Weighted cluster bounds for the Hubbard model with exchange on the triangular tube at n = 7/6

Spin-½ electrons move on an infinite one-dimensional lattice with sites A, B and C in each cell. Each cell's bonds, with the far end's cell offset in brackets, are of two types:
  α (legs): A–A(1), B–B(1), C–C(1), with t = 1, J = −0.4
  β (rungs): A–B, A–C, B–C, with t = 0.7, J = −0.2
Each site has four bonds.

  H = Σ_bonds [−t T_ij + J S_i·S_j] + Σ_sites U d_i,

with T_ij = Σ_σ (c†_iσ c_jσ + h.c.), n_i = n_i↑ + n_i↓, d_i = n_i↑ n_i↓ and S_i the spin at i. Here U = 2. There are n = 7/6 electrons per site, or 7/2 per cell, and e is the ground-state energy per site. How well do clusters of 2 to 8 sites bound e from below?

Bounds are rounded outwards (lower ones down, upper ones up), and levels are rounded down unless marked “about”. Unless stated otherwise, gaps and percentages come from the printed numbers.

Single bonds. Sharing each site's terms equally among its bonds writes H − μ Σ n_i, with μ = 3.5, as a sum of two-site operators h.
  α, 3 per cell: h = −T_12 − 0.4 S_1·S_2 + 0.5(d_1 + d_2) − 0.875(n_1 + n_2). Its covalent and even ionic singlets form [[−1.45, −2], [−2, −1.25]]. With N = 0 to 4 electrons the lowest levels are 0, −1.875, −1.35 − 0.1√401 ≥ −3.3525, −3.125 and −2.5.
  β, 3 per cell: h = −0.7 T_12 − 0.2 S_1·S_2 + 0.5(d_1 + d_2) − 0.875(n_1 + n_2). Its covalent and even ionic singlets form [[−1.6, −1.4], [−1.4, −1.25]]. The levels are 0, −1.575, −1.425 − 0.175√65 ≥ −2.8359, −2.825 and −2.5.
A cell has ⟨Σ n_i⟩ = 3.5, so e ≥ [3 × (−3.3525) + 3 × (−2.8359) + 3.5 × 3.5]/3 ≥ −2.1051.

Upper bounds come from trial states. Uncorrelated sites, filled at random so as to minimize just the on-site terms, have energy 1/3. A Hartree–Fock state with no appreciable local spins and about equal densities on all sites gives e ≤ −0.6792. Matrix-product states of bond dimension 16, 40 and 100 give e ≤ −0.5733, −0.6565 and −0.6806. A gap is the distance from a lower bound to −0.6806, relative to the energy 1/3 + 0.6806 ≈ 1.0139 gained over the uncorrelated sites.

Anderson's clusters. Averaging a ground state over the lattice's symmetries keeps its energy and gives equivalent terms equal means. All sites are equivalent. So if a cluster operator h has the same total coefficient, for each type of term, as one cell of H − μ Σ n_i, then 3e − 3.5μ = ⟨h⟩, which is at least the lowest level λ of h over all sectors of particle number and Sᶻ. Each bound has its own best μ, and a cluster's means refer to a mixture of the lowest states of h with the right density. The table gives the lower bound on e when each total is shared equally, and when the shares are optimized. Sites are named by position, so B1 is site B of cell 1.
row | sites | shape | bonds | largest sector | equal weights | optimized | gap | seconds
(a) | A0 B0 A1 | path | 1α 1β | 9 | −1.6659 | −1.6212 | 93% | <0.1
(b) | A0 B0 A1 B1 | 4-ring | 2α 2β | 36 | −1.1553 | −1.1553 | 47% | <0.1
(c) | A0 B0 C0 A1 | triangle, one dangling site | 1α 3β | 36 | −1.6105 | −1.4120 | 72% | <0.1
(d) | A0 B0 C0 A1 B1 | triangle, 4-ring | 2α 4β | 100 | −1.3635 | −1.1552 | 47% | 0.2
(e) | A0 A1 B1 C1 A2 | triangle, two dangling sites | 2α 3β | 100 | −1.2288 | −1.0148 | 33% | 0.2
(f) | A0 B0 C0 A1 B1 C1 | two triangles, three 4-rings | 3α 6β | 400 | −1.1535 | −1.1535 | 47% | 0.1
(g) | A0 B0 A1 B1 C1 A2 | triangle, 4-ring, one dangling site | 3α 4β | 400 | −1.1568 | −1.0056 | 32% | 0.9
(h) | A0 B0 C0 A1 B1 C1 A2 | two triangles, three 4-rings, one dangling site | 4α 6β | 1225 | −1.0562 | −0.9420 | 26% | 1
(i) | A0 B0 A1 B1 C1 A2 B2 | triangle, two 4-rings | 4α 5β | 1225 | −1.0890 | −0.9674 | 28% | 0.9
(j) | A0 B0 C0 A1 B1 C1 A2 B2 | two triangles, four 4-rings | 5α 7β | 4900 | −0.9588 | −0.8875 | 20% | 8
With equal weights (d), (e) and (g) each lose to some smaller cluster. Optimized, (h) with 7 sites beats every equal-weight row. At equal size, optimized (e) beats (d) and (g) beats (f) despite having fewer bonds.

Number the sites as listed, from 1. Row (a) has bonds α 13, β 12. Its optimized weights, at μ = 1.71, round to
  h = −3 T_13 − 2.1 T_12 − 1.2 S_1·S_3 − 0.6 S_1·S_2 + 4.32 d_1 + 0.37 d_2 + 1.31 d_3 − 3.85 n_1 − 0.1 n_2 − 1.18 n_3.
With 0, 1, 2, … electrons the lowest levels are about 0.00, −6.31, −10.52, −10.848, −10.849, −8.25, −4.26. The proved minimum gives e ≥ [−10.8487 + 1.71 × 3.5]/3 ≥ −1.6213. A separate certificate, not shown, has less rounded coefficients, and its own minimum over all particle numbers gives −1.6212.

Row (e) has bonds α 12 25, β 23 24 34. Its optimized weights, at μ = 1.55, round to
  h = −3(T_12 + T_25)/2 − 2.08(T_23 + T_24)/2 − 0.02 T_34 − 1.2(S_1·S_2 + S_2·S_5)/2 − 0.65(S_2·S_3 + S_2·S_4)/2 + 0.05 S_3·S_4 + 0.44(d_1 + d_5)/2 + 5.51 d_2 + 0.05(d_3 + d_4)/2 − 0.35(n_1 + n_5)/2 − 4.21 n_2 − 0.09(n_3 + n_4)/2.
The levels are about 0.00, −5.46, −8.18, −8.33, −8.426, −8.469, −8.470, −8.471, −8.462, −6.62, −3.30. The proved minimum gives e ≥ [−8.4710 + 1.55 × 3.5]/3 ≥ −1.0154. A separate certificate with less rounded coefficients gives −1.0148.

Row (g) has bonds α 13 24 36, β 12 34 35 45. Its optimized weights, at μ = 1.56, round to
  h = −1.45 T_13 − 0.29 T_24 − 1.26 T_36 − 0.24 T_12 − 1.03 T_34 − 0.8 T_35 − 0.03 T_45 − 0.52 S_1·S_3 − 0.23 S_2·S_4 − 0.45 S_3·S_6 − 0.16 S_1·S_2 − 0.18 S_3·S_4 − 0.16 S_3·S_5 − 0.1 S_4·S_5 + 0.65 d_1 + 0.41 d_2 + 3.93 d_3 + 0.58 d_4 + 0.13 d_5 + 0.3 d_6 − 0.46 n_1 − 0.33 n_2 − 3.15 n_3 − 0.4 n_4 − 0.07 n_5 − 0.27 n_6.
The levels are about 0.00, −4.47, −7.16, −7.71, −8.10, −8.37, −8.476, −8.477, −8.476, −8.30, −7.99, −6.17, −3.36. The proved minimum gives e ≥ [−8.4775 + 1.56 × 3.5]/3 ≥ −1.0059. A separate certificate with less rounded coefficients gives −1.0056.

Row (i) has bonds α 13 24 36 47, β 12 34 35 45 67. In its certificate, at μ = 1.67, h is the sum over rows of the coefficient times the average of the operators.
operators | equal share | mean at equal shares (uncertified) | optimized coefficient, rounded
T_ij on β bonds, total −2.1:
  T_12, T_67 | 2/5 | 1.11 | −0.29
  T_34 | 1/5 | 0.16 | −1
  T_35, T_45 | 2/5 | 0.99 | −0.81
d_i, total 6:
  d_1, d_2, d_6, d_7 | 4/7 | 0.29 | 1.73
  d_3, d_4 | 2/7 | 0.28 | 3.99
  d_5 | 1/7 | 0.43 | 0.28
S_i·S_j on β bonds, total −0.6:
  S_1·S_2, S_6·S_7 | 2/5 | −0.15 | −0.35
  S_3·S_4 | 1/5 | 0.003 | −0.05
  S_3·S_5, S_4·S_5 | 2/5 | −0.11 | −0.2
n_i, total −5.01:
  n_1, n_2, n_6, n_7 | 4/7 | 1.15 | −1.43
  n_3, n_4 | 2/7 | 1.09 | −3.46
  n_5 | 1/7 | 1.38 | −0.12
The terms that leave no choice add −3(T_13 + T_24 + T_36 + T_47)/4 − 1.2(S_1·S_3 + S_2·S_4 + S_3·S_6 + S_4·S_7)/4.
The levels are about 0.00, −3.25, −5.91, −6.98, −7.82, −8.25, −8.57, −8.714, −8.748, −8.746, −8.61, −8.09, −7.44, −5.94, −4.02. The proved minimum gives e ≥ [−8.7483 + 1.67 × 3.5]/3 ≥ −0.9678. A separate certificate with less rounded coefficients gives −0.9674. Equal weights let ⟨T_12⟩ exceed ⟨T_34⟩ by 0.95, and the optimum brings both to about 0.77.

Reweighting (i) gains 0.1216, or 30% of its gap at equal weights. By the unrounded bounds of separate runs, reweighting only T_ij gives 66% of that gain, only S_i·S_j gives 35%, only n_i gives 10% and only d_i gives 6%. Reweighting all but T_ij gives 57%, all but S_i·S_j gives over 99%, all but n_i gives 74% and all but d_i gives 84%.

The gap 0.2868 of (i) splits among the terms of H by the difference of their uncertified means:
term | coefficient per site | mean in the bound | in the best trial state | part of the gap
T_ij on α bonds | −1 | 1.100 | 0.751 | 0.349
T_ij on β bonds | −0.7 | 0.772 | 0.795 | −0.016
d_i | 2 | 0.303 | 0.294 | −0.018
S_i·S_j on α bonds | −0.4 | −0.132 | −0.058 | −0.030
S_i·S_j on β bonds | −0.2 | −0.070 | −0.080 | 0.002

Result: −0.8875 ≤ e ≤ −0.6806, a gap of 20%. The lower bound comes from row (j), by a separate certificate that is not shown.